Frustrating spins 1/2 on a 10-site fragment of the face-centred cubic lattice

All 10 sites have spin s = 1/2. H = Σ J Sᵢ·Sⱼ over 15 bonds:
J = 2 on 1–2, 9–10
J = 1 on 1–4, 2–5, 2–6, 3–5, 3–6, 5–8, 5–9, 6–8, 6–9, 7–10
J = x on 2–3, 5–6, 8–9
As x rises from 0, bound the first point x* at which the ground state's total spin changes.

Bounds are rounded outwards (lower ones down, upper ones up), and the intercepts and slopes of the states' lines are rounded up. Percentages come from the printed bounds.

Write H = A + xB. For x ≤ 0, Lieb–Mattis applies to the sublattices {1,5,6,10} and {2,3,4,7,8,9}, of spins 4×1/2 = 2 and 6×1/2 = 3, so S = 1. Let E be the lowest energy with S = 1, and F that of the other 5 sectors. Certified diagonalization (<0.1 s) gives, at x = 0:
S | multiplets | energy ≥ | slope ⟨B⟩ ≤
0 | 42 | −5.568 | 0.540
1 | 90 | −5.726 | 0.612
2 | 75 | −4.582 | 0.541
3 | 35 | −2.718 | 0.473
4 | 9 | 0.030 | 0.668
The one sector left out has energy ≥ 3.499.

Split B into solvable pieces:
  S₂·S₃ ≥ −(1/2)×(1/2 + 1) = −0.75; likewise S₈·S₉
  S₅·S₆ ≥ −(1/2)×(1/2 + 1) = −0.75
So B ≥ −2×0.75 − 0.75 = −2.25. By Weyl, F ≥ −5.568 − 2.25x while E's state at x = 0 gives E ≤ −5.725 + 0.612x, so x* ≥ 0.157/2.862 ≥ 0.0548.

E and F are concave, so they lie above their chords and below their states' lines ⟨A⟩ + x⟨B⟩. The spin holds while one of E's lines is under F's chords, and has changed once one of F's lines is under E's chords. A coarse scan first finds the spin changed at x = 1.5, so start there.
x = 1.5: E ≥ −5.106 with line −2.728 − 1.584x, and F ≥ −5.667 (S = 0) with line −2.809 − 1.904x.
  −5.725 + 0.612x minus F's chord is −0.157 at 0 and 0.86 at 1.5, so x* ≥ 1.5×0.157/1.017 ≥ 0.23.
  −2.809 − 1.904x minus E's chord is 2.917 at 0 and −0.559 at 1.5, so x* ≤ 1.5×2.917/3.476 ≤ 1.26.
x = 1: E ≥ −5.175 with line −5.64 + 0.466x, and F ≥ −5.139 (S = 0) with line −5.416 + 0.278x.
  [0, 1] is safe: at worst, at 1, −5.174 < −5.139.
  −5.64 + 0.466x minus F's chord is −0.035 at 1 and 0.726 at 1.5, so x* ≥ 1 + 0.5×0.035/0.761 ≥ 1.02.
  −2.809 − 1.904x minus E's chord is 0.462 at 1 and −0.559 at 1.5, so x* ≤ 1 + 0.5×0.462/1.021 ≤ 1.23.
x = 1.1: E ≥ −5.13 with line −5.612 + 0.44x, and F ≥ −5.113 (S = 0) with line −5.373 + 0.238x.
  [1, 1.1] is safe: at worst, at 1.1, −5.128 < −5.113.
  −5.612 + 0.44x minus F's chord is −0.015 at 1.1 and 0.715 at 1.5, so x* ≥ 1.1 + 0.4×0.015/0.73 ≥ 1.10.
  −2.809 − 1.904x minus E's chord is 0.2266 at 1.1 and −0.559 at 1.5, so x* ≤ 1.1 + 0.4×0.2266/0.7856 ≤ 1.22.
x = 1.3: E ≥ −5.048 with line −5.53 + 0.372x, and F ≥ −5.291 (S = 0) with line −2.885 − 1.85x.
  −5.612 + 0.44x minus F's chord is −0.015 at 1.1 and 0.251 at 1.3, so x* ≥ 1.1 + 0.2×0.015/0.266 ≥ 1.111.
  −2.885 − 1.85x minus E's chord is 0.21 at 1.1 and −0.242 at 1.3, so x* ≤ 1.1 + 0.2×0.21/0.452 ≤ 1.193.
x = 1.15: E ≥ −5.1077 with line −5.5956 + 0.4244x, and F ≥ −5.1017 (S = 0) with line −5.3501 + 0.2161x.
  [1.1, 1.15] is safe: at worst, at 1.15, −5.107 < −5.102.
  −5.5956 + 0.4244x minus F's chord is −0.00584 at 1.15 and 0.24712 at 1.3, so x* ≥ 1.15 + 0.15×0.00584/0.25296 ≥ 1.153.
  −5.3501 + 0.2161x minus E's chord is 0.006115 at 1.15 and −0.02117 at 1.3, so x* ≤ 1.15 + 0.15×0.006115/0.027285 ≤ 1.184.
x = 1.2: E ≥ −5.0869 with line −5.5767 + 0.4083x, and F ≥ −5.1072 (S = 0) with line −2.9237 − 1.8194x.
  −5.5956 + 0.4244x minus F's chord is −0.00584 at 1.15 and 0.02088 at 1.2, so x* ≥ 1.15 + 0.05×0.00584/0.02672 ≥ 1.160.
  −5.3501 + 0.2161x minus E's chord is 0.006115 at 1.15 and −0.00388 at 1.2, so x* ≤ 1.15 + 0.05×0.006115/0.009995 ≤ 1.181.
x = 1.17: E ≥ −5.0993 with line −5.5883 + 0.4181x, and F ≥ −5.0975 (S = 0) with line −5.3401 + 0.2075x.
  [1.15, 1.17] is safe: at worst, at 1.17, −5.099 < −5.098.
  −5.5883 + 0.4181x minus F's chord is −0.001623 at 1.17 and 0.02062 at 1.2, so x* ≥ 1.17 + 0.03×0.001623/0.022243 ≥ 1.1721.
  −5.3401 + 0.2075x minus E's chord is 0.001975 at 1.17 and −0.0042 at 1.2, so x* ≤ 1.17 + 0.03×0.001975/0.006175 ≤ 1.1796.

So 1.1721 ≤ x* ≤ 1.1796. The width is 0.64% of the lower end, and Weyl's bound reached 4.7% of that end. To first order in x, S = 0 would cross at (−5.568 + 5.726)/(0.612 − 0.54) ≈ 2.19. Classical spins start to cant near 1.00. Further diagonalization finds a ground state with S = 0 at x = 1.19, 1.5, 2, 3, 5 and 10.